A sum of squares for the XY model in a field on an open chain of five sites

Each site has a spin ½ with Pauli matrices X, Y, Z, and a string is a product of these. Enclose the lowest eigenvalue E₀ of
  (a) H = 2X₁X₂ + 2X₂X₃ + 2X₃X₄ + 2X₄X₅ + 3Y₁Y₂ + 3Y₂Y₃ + 3Y₃Y₄ + 3Y₄Y₅ − X₁ − X₂ − X₃ − X₄ − X₅
  (b) H = 2X₁X₂ + 2X₂X₃ + 2X₃X₄ + 2X₄X₅ + 3Y₁Y₂ + 3Y₂Y₃ + 3Y₃Y₄ + 3Y₄Y₅ − 3Z₁ − 3Z₂ − 3Z₃ − 3Z₄ − 3Z₅

Bounds are rounded outwards (lower ones down, upper ones up). Unless stated otherwise, percentages come from the rounded numbers as printed.

(a) Giving each term its own lowest eigenvalue, E₀ ≥ −25. The aim is to write the energy as a constant plus squares A†A, whose means cannot be negative. H is unchanged by the site permutation (1 5)(2 4). Average the ground state over the group that this generates, and write ≃ between operators that then have equal means. Then H ≃ 4X₁X₂ + 4X₂X₃ + 6Y₁Y₂ + 6Y₂Y₃ − 2X₁ − 2X₂ − X₃. In A†A, two strings with real coefficients leave a cross term only if they commute, and a relative factor i reverses that. Take
  A₁ = 1 − 3X₁X₂ + 5X₃X₄ − X₃ + 5iX₃Z₄Y₅
    A₁†A₁ = 61 − 6X₁X₂ + 10X₃X₄ − 2X₃ − 30X₁X₂X₃X₄ + 6X₁X₂X₃ − 10X₄ + 50Y₄Y₅ ≃ 61 − 6X₁X₂ + 10X₂X₃ − 2X₃ − 30X₁X₂X₃X₄ + 6X₁X₂X₃ − 10X₂ + 50Y₁Y₂
  A₂ = 11 + 4X₂X₃ + 5X₄X₅ + 8Y₃Y₄ − X₃ − iZ₁Y₂
    A₂†A₂ = 228 + 88X₂X₃ + 110X₄X₅ + 176Y₃Y₄ − 22X₃ + 40X₂X₃X₄X₅ − 8X₂ + 8Z₁Z₂X₃ − 10X₃X₄X₅ ≃ 228 + 88X₂X₃ + 110X₁X₂ + 176Y₂Y₃ − 22X₃ + 40X₁X₂X₃X₄ − 8X₂ + 8Z₁Z₂X₃ − 10X₁X₂X₃
  A₃ = 7Y₁ + 6Y₂ + 3iZ₁ + 2iZ₂ − iZ₁X₂ − iZ₂X₃
    A₃†A₃ = 100 + 84Y₁Y₂ − 42X₁ + 14X₁X₂ − 30X₂ + 12X₂X₃ − 6Z₁Z₂X₃ − 4X₃
Let W = 4A₁†A₁ + 3A₂†A₂ + 4A₃†A₃, and compare it with the energy term by term:
operator | coefficient in W | in 90H
X₁X₂ | 4·(−6) + 3·110 + 4·14 = 362 | 360
X₂X₃ | 4·10 + 3·88 + 4·12 = 352 | 360
Y₁Y₂ | 4·50 + 4·84 = 536 | 540
Y₂Y₃ | 3·176 = 528 | 540
X₁ | 4·(−42) = −168 | −180
X₂ | 4·(−10) + 3·(−8) + 4·(−30) = −184 | −180
X₃ | 4·(−2) + 3·(−22) + 4·(−4) = −90 | −90
X₁X₂X₃X₄ | 4·(−30) + 3·40 = 0 | 0
X₁X₂X₃ | 4·6 + 3·(−10) = −6 | 0
Z₁Z₂X₃ | 3·8 + 4·(−6) = 0 | 0
1 | 4·61 + 3·228 + 4·100 = 1328 | 0
So 90H ≃ W − 1328 − 2X₁X₂ + 8X₂X₃ + 4Y₁Y₂ + 12Y₂Y₃ − 12X₁ + 4X₂ + 6X₁X₂X₃. As ⟨W⟩ ≥ 0 and no string's mean exceeds 1 in size, E₀ ≥ (−1328 − 2 − 8 − 4 − 12 − 12 − 4 − 6)/90 = −688/45 ≥ −15.2889.

For an upper bound, start from the uniform mixture with Y₁Y₂ = Y₂Y₃ = Y₃Y₄ = Y₄Y₅ = −1. With c = cos θ and s = sin θ, U = exp(iθG/2) has U†PU = cP + i·sPG if P anticommutes with G. Apply U in turn for
  G = X₁Z₂Y₃, c₁ = 4/5, s₁ = 3/5
  G = Y₃Z₄X₅, c₂ = 4/5, s₂ = 3/5
  G = X₃Z₄Y₅, c₃ = 12/13, s₃ = 5/13
  G = Y₁Z₂X₃, c₄ = 12/13, s₄ = 5/13
Only products of the fixed strings have nonzero means in the starting state, so ⟨X₁X₂⟩ = −s₁ = −3/5, ⟨X₂X₃⟩ = −s₄ = −5/13, ⟨X₃X₄⟩ = −s₃ = −5/13, ⟨X₄X₅⟩ = −s₂ = −3/5, ⟨Y₁Y₂⟩ = −c₄ = −12/13, ⟨Y₂Y₃⟩ = −c₁c₃ = −48/65, ⟨Y₃Y₄⟩ = −c₂c₄ = −48/65, ⟨Y₄Y₅⟩ = −c₃ = −12/13, ⟨X₁⟩ = ⟨X₂⟩ = ⟨X₃⟩ = ⟨X₄⟩ = ⟨X₅⟩ = 0. This gives ⟨H⟩ = 2·(−3/5) + 2·(−5/13) + 2·(−5/13) + 2·(−3/5) + 3·(−12/13) + 3·(−48/65) + 3·(−48/65) + 3·(−12/13) = −904/65 ≤ −13.9076.

Hence −15.2889 ≤ E₀ ≤ −13.9076, a gap of 9.9% of the trial energy's depth below the spectrum's mean (at 0). Numerically (uncertified) E₀ ≈ −14.7680, so the upper bound has 62% of the slack. Of the unrounded lower bound's slack in the ground state, in shares rounded to add up, the squares in turn hold 12%, 17%, 21%, and the leftover terms 50%.

(b) Term by term, E₀ ≥ −35. Average as before. Then H ≃ 4X₁X₂ + 4X₂X₃ + 6Y₁Y₂ + 6Y₂Y₃ − 6Z₁ − 6Z₂ − 3Z₃. Take
  A₁ = 10 + 4X₁X₂ + 6Y₁Y₂ − 6Z₁ − 4Z₂ + iX₂Y₃ − iY₁Z₂X₃
    A₁†A₁ = 206 + 80X₁X₂ + 120Y₁Y₂ − 120Z₁ − 80Z₂ + 12Y₁Z₂Y₃ + 12X₂X₃ + 12X₁Z₂X₃ + 8Y₂Y₃ + 2Y₁Y₂Z₃
  A₂ = 4Y₂Y₃ + 5Z₃ − 5iY₂X₃ − 4Z₂Z₃
    A₂†A₂ = 82 − 40Z₃ + 32X₂X₃ + 50Y₂Y₃ − 40Z₂
  A₃ = 2Y₃Y₄ + 6Z₃ + 3iX₂Y₃ − 5iX₃Y₄ − iX₁Z₂Y₃ + iX₃Z₄Y₅
    A₃†A₃ = 76 − 20Z₃ + 36X₂X₃ + 60Y₃Y₄ − 12X₁Z₂X₃ − 12Y₃Z₄Y₅ ≃ 76 − 20Z₃ + 36X₂X₃ + 60Y₂Y₃ − 12X₁Z₂X₃ − 12Y₁Z₂Y₃
Let W = A₁†A₁ + A₂†A₂ + A₃†A₃:
operator | in W | in 20H
X₁X₂ | 80 | 80
X₂X₃ | 12 + 32 + 36 = 80 | 80
Y₁Y₂ | 120 | 120
Y₂Y₃ | 8 + 50 + 60 = 118 | 120
Z₁ | −120 | −120
Z₂ | −80 − 40 = −120 | −120
Z₃ | −40 − 20 = −60 | −60
Y₁Z₂Y₃ | 12 − 12 = 0 | 0
X₁Z₂X₃ | 12 − 12 = 0 | 0
Y₁Y₂Z₃ | 2 | 0
1 | 206 + 82 + 76 = 364 | 0
So 20H ≃ W − 364 + 2Y₂Y₃ − 2Y₁Y₂Z₃. Thus E₀ ≥ (−364 − 2 − 2)/20 = −92/5 = −18.4.

For an upper bound, take these blocks side by side (unnormalized, with Z = 1 on ↑):
  6|↑↑↑⟩ + 5i|↑↑↓⟩ − 6i|↑↓↑⟩ + 2|↑↓↓⟩ + 4i|↓↑↑⟩ − 2|↓↑↓⟩ + |↓↓↑⟩ + i|↓↓↓⟩ on sites 1, 2 and 3, with ⟨Z₁⟩ = 79/123, ⟨Z₂⟩ = 13/41, ⟨X₃⟩ = 0, ⟨Y₃⟩ = 34/41, ⟨Z₃⟩ = 55/123, ⟨X₁X₂⟩ = −34/123, ⟨Y₁Y₂⟩ = −26/41, ⟨X₂X₃⟩ = −32/123, ⟨Y₂Y₃⟩ = −32/41
  6|↑↑⟩ + 3i|↑↓⟩ − 4i|↓↑⟩ + |↓↓⟩ on sites 4 and 5, with ⟨X₄⟩ = 0, ⟨Y₄⟩ = −27/31, ⟨Z₄⟩ = 14/31, ⟨Z₅⟩ = 21/31, ⟨X₄X₅⟩ = −6/31, ⟨Y₄Y₅⟩ = −18/31
A term's mean is the product of its parts' means in the blocks. This gives ⟨H⟩ = 2·(−34/123) + 2·(−32/123) + 2·(−6/31) + 3·(−26/41) + 3·(−32/41) + 3·(34/41)·(−27/31) + 3·(−18/31) − 3·(79/123) − 3·(13/41) − 3·(55/123) − 3·(14/31) − 3·(21/31) = −706/41 ≤ −17.2195.

Hence −18.4 ≤ E₀ ≤ −17.2195, a gap of 6.9% of the trial energy's depth below the spectrum's mean (at 0). Numerically E₀ ≈ −17.9496, so the upper bound has 62% of the slack. The squares hold 16%, 7%, 42%, and the leftover terms 35%.